A four-state model of the spin population of C3 in triplet tetramethyleneethane, bounded by hand

Tetramethyleneethane, C₆H₈, is the planar all-trans zigzag CH₂–C(CH₂)–C(CH₂)–CH₂, numbered 1 to 4 in that order, with C5 on C2 and C6 on C3. Its chain bonds lie in the yz plane at ±30° to +y, with the even atoms towards +z, and all its angles are 120°. Its bonds, and their symmetric copies, are C1–C2 = 1.40, C2–C3 = 1.53, C2–C5 = 1.40 and C–H = 1.09 Å. Take the Coulomb Hamiltonian Ĥ of 6 π electrons (38 more are frozen) in 6 orbitals: π₁² π₂² π₃¹ π₄¹ of Hartree–Fock (ROHF) in cc-pVDZ, and the 2 virtual π combinations closest to the STO-3G space. A is the spin population of C3, n↑ − n↓ on that atom for the largest S_z, averaged over its C₂h images. Atomic orbitals are the valence STO-3G functions, projected on the active orbitals and Löwdin-orthogonalized.

Keep only the ROHF determinant Φ and the normalized parts π₁ → π₅ of ĤΦ, π₂ → π₆ of AΦ and π₂ π₃ → π₄ π₅ of ĤΦ. In that order, rounding defines a finite model. With rows separated by semicolons, the energy above Φ's, in 0.01 Eh, is
H = [0, 9, 9, 6; 9, 52, −10, 5; 9, −10, 56, 5; 6, 5, 5, 47],
and A = 0.01B, with
B = [0, 25, 24, 0; 25, 25, 0, 0; 24, 0, 25, 0; 0, 0, 0, 39].
Enclose ⟨B⟩ in the lowest eigenvector ψ of H, whose eigenvalue is E₀. Bounds are rounded outwards.

The bounds on s² and 2sΔ, and the second proof's energy U, are rounded up before they are used. Widths and the percentage come from the printed numbers.

Without its first row and column, H has Gershgorin discs that start at 52 − 10 − 5 = 37, 56 − 10 − 5 = 41 and 47 − 5 − 5 = 37. By interlacing, its second eigenvalue is at least β = 37. The discs of B give −49 ≤ B ≤ 50. A trial vector with mean energy U and variance σ² is within an angle of ψ whose sine s obeys s² ≤ σ²/(σ² + (β − U)²). If B has mean b and variance Δ² in it, splitting ψ along and across it gives b − 2sΔ − s²(b + 49) ≤ ⟨B⟩ ≤ b + 2sΔ + s²(50 − b).

Φ itself has U = b = 0, σ² = 9² + 9² + 6² = 198 and Δ² = 25² + 24² = 1201. So s² ≤ 198/(198 + 37²) ≈ 0.127, 2sΔ ≤ 24.8, and ⟨B⟩ lies in [−32, 32].

First-order perturbation theory gives (1, −9/52, −9/56, −6/47), and 20 times that rounds to v = (20, −3, −3, −3). Then v·v = 427, Hv = (−72, 39, 27, −51) and Bv = (−147, 425, 405, −117), so U = −1485/427 ≈ −3.4778, σ² = 10035/427 − U² ≈ 11.406, b = −5079/427 ≈ −11.895 and Δ² = 379948/427 − b² ≈ 748.3. So s² ≤ 11.406/(11.406 + 40.478²) ≈ 0.00692, 2sΔ ≤ 4.56, and ⟨B⟩ lies in [−16.8, −6.9].

Correcting each entry but the first by its residual over H_ii − U gives (20, −3 − 28.6/55.5, −3 − 16.6/59.5, −3 + 61.4/50.5), and 5 times that rounds to v = (100, −18, −16, −9). Then v·v = 10661, Hv = (−360, 79, 139, 7) and Bv = (−834, 2050, 2000, −351), so U = −39709/10661 ≈ −3.724697, σ² = 155211/10661 − U² ≈ 0.68539, b = −149141/10661 ≈ −13.989 and Δ² = 9021257/10661 − b² ≈ 650.5. So s² ≤ 0.68539/(0.68539 + 40.725²) ≈ 0.000414, 2sΔ ≤ 1.04, and ⟨B⟩ lies in [−15.1, −12.9].

A second proof needs no gap. If H + λB − L is positive, its mean in ψ gives λ⟨B⟩ ≥ L − E₀ ≥ L − U, with U = −3.724 from the last v. Each L is just under the lowest eigenvalue of H + λB, found numerically, at the best of 12 round λ of each sign. For λ = 0.05 and L = −4.505 that matrix is [4.505, 10.25, 10.2, 6; 10.25, 57.755, −10, 5; 10.2, −10, 61.755, 5; 6, 5, 5, 53.455]. Eliminating from the last row up, exactly but shown rounded, leaves [3.8315, 9.6888, 9.6388; 9.6888, 57.2873, −10.4677; 9.6388, −10.4677, 61.2873], then [2.3156, 11.3351; 11.3351, 55.4995], and finally 2.3156 − 11.3351²/55.4995 ≈ 0.0006. All pivots are positive, so ⟨B⟩ ≥ (−4.505 + 3.724)/0.05 = −15.62.

For λ = −0.05 and L = −3.038 that matrix is [3.038, 7.75, 7.8, 6; 7.75, 53.788, −10, 5; 7.8, −10, 57.788, 5; 6, 5, 5, 48.088]. Eliminating from the last row up, exactly but shown rounded, leaves [2.2894, 7.1261, 7.1761; 7.1261, 53.2681, −10.5199; 7.1761, −10.5199, 57.2681], then [1.3901, 8.4444; 8.4444, 51.3357], and finally 1.3901 − 8.4444²/51.3357 ≈ 0.001. All pivots are positive, so ⟨B⟩ ≤ (−3.038 + 3.724)/(−0.05) = −13.72.

The second proof's interval is 1.2 times narrower than the first proof's best. Together they put ⟨B⟩ in [−15.1, −13.72], and this model's ⟨A⟩ in [−0.151, −0.1372]. Diagonalization (uncertified) gives E₀ = −3.738, a second eigenvalue of 38.9 against β = 37, and ⟨B⟩ = −14.713, of whose size the width is 9.4%. With all ³Bu states of these orbitals, ⟨A⟩ would be −0.140; the bounds cover neither the truncation nor the rounding.